Choosing moments to bound the energy of a 14-site piece of the square lattice in the Hubbard model

The sites, with one orbital each, lie on a square grid:

 1   2   3   4   5
 6   7       8   9
    10  11  12
    13  14

The 17 nearest-neighbour bonds are 1–2–3–4–5, 6–7, 8–9, 10–11–12, 13–14, 1–6, 2–7, 4–8, 5–9, 7–10, 8–12, 10–13 and 11–14. The Hamiltonian is H = −t Σ hᵢⱼ + U Σ nᵢ↑nᵢ↓, where hᵢⱼ = Σσ (c†ᵢσ cⱼσ + h.c.) hops along a bond. Here t = 1 and U = 3, so energies are in units of t.

E₀ is the lowest energy of this finite lattice model with 14 electrons. Which of 11 families of constraints raise a lower bound on it most cheaply?

Bounds are rounded outwards (lower ones down, upper ones up), and in the table of candidates, shares between 1.5% and 2% are rounded down. Unless stated otherwise, gaps and percentages come from the printed numbers.

The one-electron levels are ±2.526, ±2.176, ±2.015, ±0.967, ±0.829, ±0.451 and 0 (twice), so 14 free electrons leave an open shell, with two in the two orbitals at 0, at a total of −17.93. With the interaction, the best determinant found, which breaks spin symmetry with |n↑ − n↓| up to 0.72, gives E₀ ≤ −9.151, and a matrix-product state of bond dimension 200 gives E₀ ≤ −10.224. Their difference, 1.073, serves as the correlation energy.

A ground state makes the matrix ⟨A†B⟩ positive semidefinite for A, B in any list of operators, and has ⟨A†(Σnᵢ − 14)⟩ = 0, so the least ⟨H⟩ under these conditions is a lower bound. The first list has 1, cᵢσ, nᵢ, nᵢ↑nᵢ↓, cᵢ↑cᵢ↓, the spins Sᵢ and their adjoints. Averaging over spin rotations, particle–hole conjugation and the twofold symmetry of H leaves 231 unknown moments, and the bound is −17.927, which up to rounding is no better than dropping the interaction. No state has the optimal moments found. They make site 7 empty, single and double with probabilities p₀ = 0.000, p₁ = 1.000 and p₂ = 0.000, for which Cauchy–Schwarz limits √(⟨h₂₇⟩² + ⟨h₆₇⟩² + ⟨h₇,₁₀⟩²) to √(8p₁)(√p₀ + √p₂) = 0.00, yet they have √(0.659² + 0.820² + 1.478²) = 1.81.

At site 2 the equations of motion are
  [c₂↑, H] = −c₁↑ − c₃↑ − c₇↑ + 3n₂↓c₂↑,
  [n₂↓c₂↑, H] = 3n₂↓c₂↑ − (n₂↓c₁↑ − S⁻₂c₁↓ + c†₁↓c₂↑c₂↓) − (n₂↓c₃↑ − S⁻₂c₃↓ + c†₃↓c₂↑c₂↓) − (n₂↓c₇↑ − S⁻₂c₇↓ + c†₇↓c₂↑c₂↓).
They suggest some of these 11 candidates, each taken together with adjoints, spin-rotated images and i ↔ j:
- Hubbard operators: nᵢ↓cᵢ↑ on the 14 sites
- hops: Σσ c†ᵢσ cⱼσ on the 17 bonds
- triplet pairs: cᵢ↑cⱼ↑ on the 17 bonds
- spin-dressed electrons: Sᶻᵢcⱼ↑ + S⁻ᵢcⱼ↓ on the 17 bonds
- charge-dressed electrons: nᵢcⱼ↑ on the 17 bonds
- pair-dressed holes: c†ⱼ↓cᵢ↑cᵢ↓ on the 17 bonds
- electron triples: cᵢ↑cᵢ↓cⱼ↑ on the 17 bonds
- spin twists: Sᵢ×Sⱼ on the 17 bonds
- distant spin dressings: Sᶻᵢcₖ↑ + S⁻ᵢcₖ↓ on the 20 pairs i, k two bonds apart
- distant charge dressings: nᵢcₖ↑ on the 20 pairs i, k two bonds apart
- two-site density matrices: ρ ⪰ 0 on the 17 bonds

Each round tries every candidate left. The table gives the share of the remaining gap that it closes, and in brackets the moments that it adds. Of those that close at least 2% and a third of the round's largest share, the best per added moment is kept. A row ends when its family is kept, and too large means over 3500 moments. Nothing tried in round 6 reaches 2%, so we stop there. Figures for sets whose bounds aren't printed use unrounded values.

candidate | round 1 | round 2 | round 3 | round 4 | round 5 | round 6
Hubbard operators | 82% (70)
hops | 36% (248) | 0% (248) | 0% (248) | 0% (222) | 0% (222) | too large
triplet pairs | 0% (73) | 0% (73) | 0% (73) | 0% (73) | 0% (73) | 0% (60)
spin-dressed electrons | 0% (242) | 54% (334)
charge-dressed electrons | 49% (242) | 8% (334) | 3% (554) | 4% (794) | 13% (843)
pair-dressed holes | 39% (219) | 4% (321) | 2% (567) | 1.9% (807) | too large | too large
electron triples | 0% (166) | 0% (156) | 0% (156) | 0% (156) | 0% (156) | 0% (143)
spin twists | 0% (73) | 0% (73) | 9% (73) | 1% (73) | 1% (73) | 1% (73)
distant spin dressings | 0% (309) | 40% (429) | 31% (717)
distant charge dressings | 0% (309) | 8% (429) | 5% (719) | 6% (1119)
two-site density matrices | 27% (10) | 0% (0) | 0% (0) | 0% (0) | 0% (0) | 0% (0)

round | added | moments | largest block | seconds for the kept set | E₀ ≥ | gap/correlation energy
1 | Hubbard operators | 301 | 14 | 0.05 | −11.606 | 129%
2 | spin-dressed electrons | 635 | 31 | 0.2 | −10.854 | 59%
3 | distant spin dressings | 1352 | 51 | 1.3 | −10.658 | 40%
4 | distant charge dressings | 2471 | 71 | 5.8 | −10.631 | 38%
5 | charge-dressed electrons | 3314 | 88 | 14 | −10.577 | 33%

The spin-dressed electrons work together with the Hubbard operators: they raise the bound by under 0.001 in round 1, but by 0.752 in round 2. Once the Hubbard operators are in, the gain from charge-dressed electrons falls from 3.806 to 0.114. Leaving one family out of the final set multiplies its gap by 4.3 (Hubbard operators), 1.99 (spin-dressed electrons), 1.52 (distant spin dressings), 1.18 (distant charge dressings) and 1.15 (charge-dressed electrons).

Here are some uncertified moments of the optima found, beside the symmetry-averaged trial state's. Spin correlations are left out where the energy needn't fix them yet.

moment | round 1 | round 2 | round 5 | trial state
⟨n₁↑n₁↓⟩ | 0.092 | 0.104 | 0.109 | 0.119
⟨n₂↑n₂↓⟩ | 0.113 | 0.128 | 0.133 | 0.137
⟨n₃↑n₃↓⟩ | 0.112 | 0.121 | 0.130 | 0.134
⟨n₄↑n₄↓⟩ | 0.113 | 0.125 | 0.131 | 0.134
⟨n₅↑n₅↓⟩ | 0.091 | 0.099 | 0.105 | 0.109
⟨n₆↑n₆↓⟩ | 0.091 | 0.103 | 0.108 | 0.116
⟨n₇↑n₇↓⟩ | 0.113 | 0.127 | 0.136 | 0.141
⟨h₁₂⟩ | 0.861 | 0.839 | 0.822 | 0.786
⟨h₁₆⟩ | 1.089 | 1.095 | 1.086 | 1.167
⟨h₂₃⟩ | 1.088 | 1.105 | 1.117 | 1.124
⟨h₂₇⟩ | 0.702 | 0.666 | 0.670 | 0.631
⟨h₃₄⟩ | 1.088 | 1.080 | 1.081 | 1.046
⟨h₄₅⟩ | 0.860 | 0.827 | 0.821 | 0.796
⟨h₄₈⟩ | 0.701 | 0.685 | 0.696 | 0.687
⟨S₁·S₂⟩ | – | −0.281 | −0.235 | −0.187
⟨S₁·S₆⟩ | – | −0.401 | −0.365 | −0.372
⟨S₂·S₃⟩ | – | −0.332 | −0.298 | −0.298
⟨S₂·S₇⟩ | – | −0.212 | −0.160 | −0.122
⟨S₃·S₄⟩ | – | −0.323 | −0.281 | −0.262
⟨S₄·S₅⟩ | – | −0.335 | −0.257 | −0.237

With the multipliers checked in interval arithmetic, the families kept give −10.577 ≤ E₀ ≤ −10.224. For other values of U, here is the bracket with the first list and Hubbard operators, and the share of it that one more family closes.

U | −8 | −2 | 1 | 2 | 4 | 8 | 16
E₀ ≤ | −61.162 | −26.229 | −14.783 | −12.230 | −8.647 | −5.162 | −2.758
E₀ ≥ | −62.906 | −27.227 | −15.278 | −13.227 | −10.296 | −6.906 | −3.978
hops | 0% | 0% | 0% | 0% | 0% | 0% | 0%
triplet pairs | 0% | 0% | 0% | 0% | 0% | 0% | 0%
spin-dressed electrons | 9% | 10% | 51% | 54% | 53% | 55% | 57%
charge-dressed electrons | 16% | 10% | 5% | 7% | 10% | 14% | 15%
pair-dressed holes | 13% | 7% | 4% | 4% | 4% | 4% | 2%
electron triples | 0% | 0% | 0% | 0% | 0% | 0% | 0%
spin twists | 0% | 0% | 0% | 0% | 0% | 0% | 0%
distant spin dressings | 5% | 24% | 42% | 41% | 38% | 30% | 17%
distant charge dressings | 11% | 18% | 15% | 11% | 6% | 2% | 0.3%
two-site density matrices | 0% | 0% | 0% | 0% | 0% | 0% | 0%